Temple's inequality for a hindered plane rotor

(a) A plane rotor has H = −d²/dθ² + V with V = −(1/5) cos 2θ + (1/20) cos 4θ, on 2π-periodic functions and in units of its rotational constant. E₀ is its lowest energy. Enclose E₀ from the mean and variance of H in simple states, with a proved bound on the next level.
(b) As in (a), with V = −(1/5) cos 2θ + (1/10) cos 4θ.
(c) As in (a), with V = −(1/5) cos 2θ + (1/5) cos 4θ.

Bounds are rounded outwards (lower ones down, upper ones up), ρ is rounded down, and energy variances are rounded up. Gaps and percentages come from the rounded numbers as printed.

(a) The ground state has no node, so work among states even in θ. With c = cos θ ∈ [−1, 1], V = 2c⁴/5 − 4c²/5 + 1/4.

Let E₁ be the next level in this sector. Without V, level n is n². Since
  V + 3/20 = 2c⁴/5 − 4c²/5 + 2/5 = (2/5)(1 − c²)² ≥ 0
min–max gives E₁ ≥ 1 − 3/20 = 17/20.

If E₁ ≥ ρ, then (H − E₀)(H − ρ) ≥ 0, so a state of mean energy η < ρ and variance σ² gives Temple's bounds η − σ²/(ρ − η) ≤ E₀ ≤ η. Take ρ = 17/20.

For ψ = 1 + c²/10, Hψ = c⁶/25 + 8c⁴/25 − 3c²/8 + 1/20. Averaging over the normalized measure, ⟨cⁿ⁺²⟩/⟨cⁿ⟩ = (n + 1)/(n + 2) and odd moments vanish, so ⟨c²⟩ = 1/2, ⟨c⁴⟩ = 3/8, ⟨c⁶⟩ = 5/16, ⟨c⁸⟩ = 35/128, ⟨c¹⁰⟩ = 63/256 and ⟨c¹²⟩ = 231/1024. Then
  ‖ψ‖² = ⟨c⁴/100 + c²/5 + 1⟩ = 3/800 + 1/10 + 1 = 883/800
  (ψ, Hψ) = ⟨c⁸/250 + 9c⁶/125 + 113c⁴/400 − 37c²/100 + 1/20⟩ = 7/6400 + 9/400 + 339/3200 − 37/200 + 1/20 = −7/1280
  ‖Hψ‖² = ⟨c¹²/625 + 16c¹⁰/625 + 181c⁸/2500 − 59c⁶/250 + 1381c⁴/8000 − 3c²/80 + 1/400⟩ = 231/640000 + 63/10000 + 1267/64000 − 59/800 + 4143/64000 − 3/160 + 1/400 = 763/640000
so η = (−7/1280)/(883/800) = −35/7064 and σ² = (763/640000)/(883/800) − (35/7064)² < 0.00106. Thus E₀ ≥ −35/7064 − 0.00106/(17/20 + 35/7064) > −0.00620.

So −0.00620 ≤ E₀ ≤ −0.00495, a gap of 0.86% of the zero-point energy (0.145). Numerically (uncertified) E₀ ≈ −0.005026. On the same scale the lower bound misses it by 0.81%, and the upper by 0.052%. By Eckart's inequality this state has a squared overlap of at least (ρ − η)/(ρ − E₀) ≥ (30197/35320)/(17/20 + 0.0062) ≥ 0.9985 with the true one.

(b) With c = cos θ ∈ [−1, 1], V = 4c⁴/5 − 6c²/5 + 3/10.

Without V, level n is n². Since
  V + 3/20 = 4c⁴/5 − 6c²/5 + 9/20 = (4/5)(c² − 3/4)² ≥ 0
min–max gives E₁ ≥ 1 − 3/20 = 17/20.

Take ρ = 17/20.

For ψ = 1 + c²/8, Hψ = c⁶/10 + 13c⁴/20 − 53c²/80 + 1/20. Averaging over the normalized measure, ⟨cⁿ⁺²⟩/⟨cⁿ⟩ = (n + 1)/(n + 2) and odd moments vanish, so ⟨c²⟩ = 1/2, ⟨c⁴⟩ = 3/8, ⟨c⁶⟩ = 5/16, ⟨c⁸⟩ = 35/128, ⟨c¹⁰⟩ = 63/256 and ⟨c¹²⟩ = 231/1024. Then
  ‖ψ‖² = ⟨c⁴/64 + c²/4 + 1⟩ = 3/512 + 1/8 + 1 = 579/512
  (ψ, Hψ) = ⟨c⁸/80 + 29c⁶/160 + 363c⁴/640 − 21c²/32 + 1/20⟩ = 7/2048 + 29/512 + 1089/5120 − 21/64 + 1/20 = −11/2048
  ‖Hψ‖² = ⟨c¹²/100 + 13c¹⁰/100 + 29c⁸/100 − 681c⁶/800 + 129c⁴/256 − 53c²/800 + 1/400⟩ = 231/102400 + 819/25600 + 203/2560 − 681/2560 + 387/2048 − 53/1600 + 1/400 = 601/102400
so η = (−11/2048)/(579/512) = −11/2316 and σ² = (601/102400)/(579/512) − (11/2316)² < 0.00517. Thus E₀ ≥ −11/2316 − 0.00517/(17/20 + 11/2316) > −0.0108.

So −0.0108 ≤ E₀ ≤ −0.0047, a gap of 4.2% of the zero-point energy (0.145). Numerically (uncertified) E₀ ≈ −0.00521. On the same scale the lower bound misses it by 3.9%, and the upper by 0.35%. By Eckart's inequality this state has a squared overlap of at least (ρ − η)/(ρ − E₀) ≥ (4949/5790)/(17/20 + 0.0108) ≥ 0.9929 with the true one.

(c) With c = cos θ ∈ [−1, 1], V = 8c⁴/5 − 2c² + 2/5.

Without V, level n is n². Since
  V + 9/40 = 8c⁴/5 − 2c² + 5/8 = (8/5)(c² − 5/8)² ≥ 0
min–max gives E₁ ≥ 1 − 9/40 = 31/40.

Take ρ = 3/4.

For ψ = 1 + c²/5, Hψ = 8c⁶/25 + 6c⁴/5 − 28c²/25. Averaging over the normalized measure, ⟨cⁿ⁺²⟩/⟨cⁿ⟩ = (n + 1)/(n + 2) and odd moments vanish, so ⟨c²⟩ = 1/2, ⟨c⁴⟩ = 3/8, ⟨c⁶⟩ = 5/16, ⟨c⁸⟩ = 35/128, ⟨c¹⁰⟩ = 63/256 and ⟨c¹²⟩ = 231/1024. Then
  ‖ψ‖² = ⟨c⁴/25 + 2c²/5 + 1⟩ = 3/200 + 1/5 + 1 = 243/200
  (ψ, Hψ) = ⟨8c⁸/125 + 14c⁶/25 + 122c⁴/125 − 28c²/25⟩ = 7/400 + 7/40 + 183/500 − 14/25 = −3/2000
  ‖Hψ‖² = ⟨64c¹²/625 + 96c¹⁰/125 + 452c⁸/625 − 336c⁶/125 + 784c⁴/625⟩ = 231/10000 + 189/1000 + 791/4000 − 21/25 + 294/625 = 161/4000
so η = (−3/2000)/(243/200) = −1/810 and σ² = (161/4000)/(243/200) − (1/810)² < 0.0332. Thus E₀ ≥ −1/810 − 0.0332/(3/4 + 1/810) > −0.046.

So −0.046 ≤ E₀ ≤ −0.001, a gap of 21% of the zero-point energy (0.219). Numerically (uncertified) E₀ ≈ −0.0061. On the same scale the lower bound misses it by 18%, and the upper by 2.3%. By Eckart's inequality this state has a squared overlap of at least (ρ − η)/(ρ − E₀) ≥ (1217/1620)/(3/4 + 0.046) ≥ 0.943 with the true one.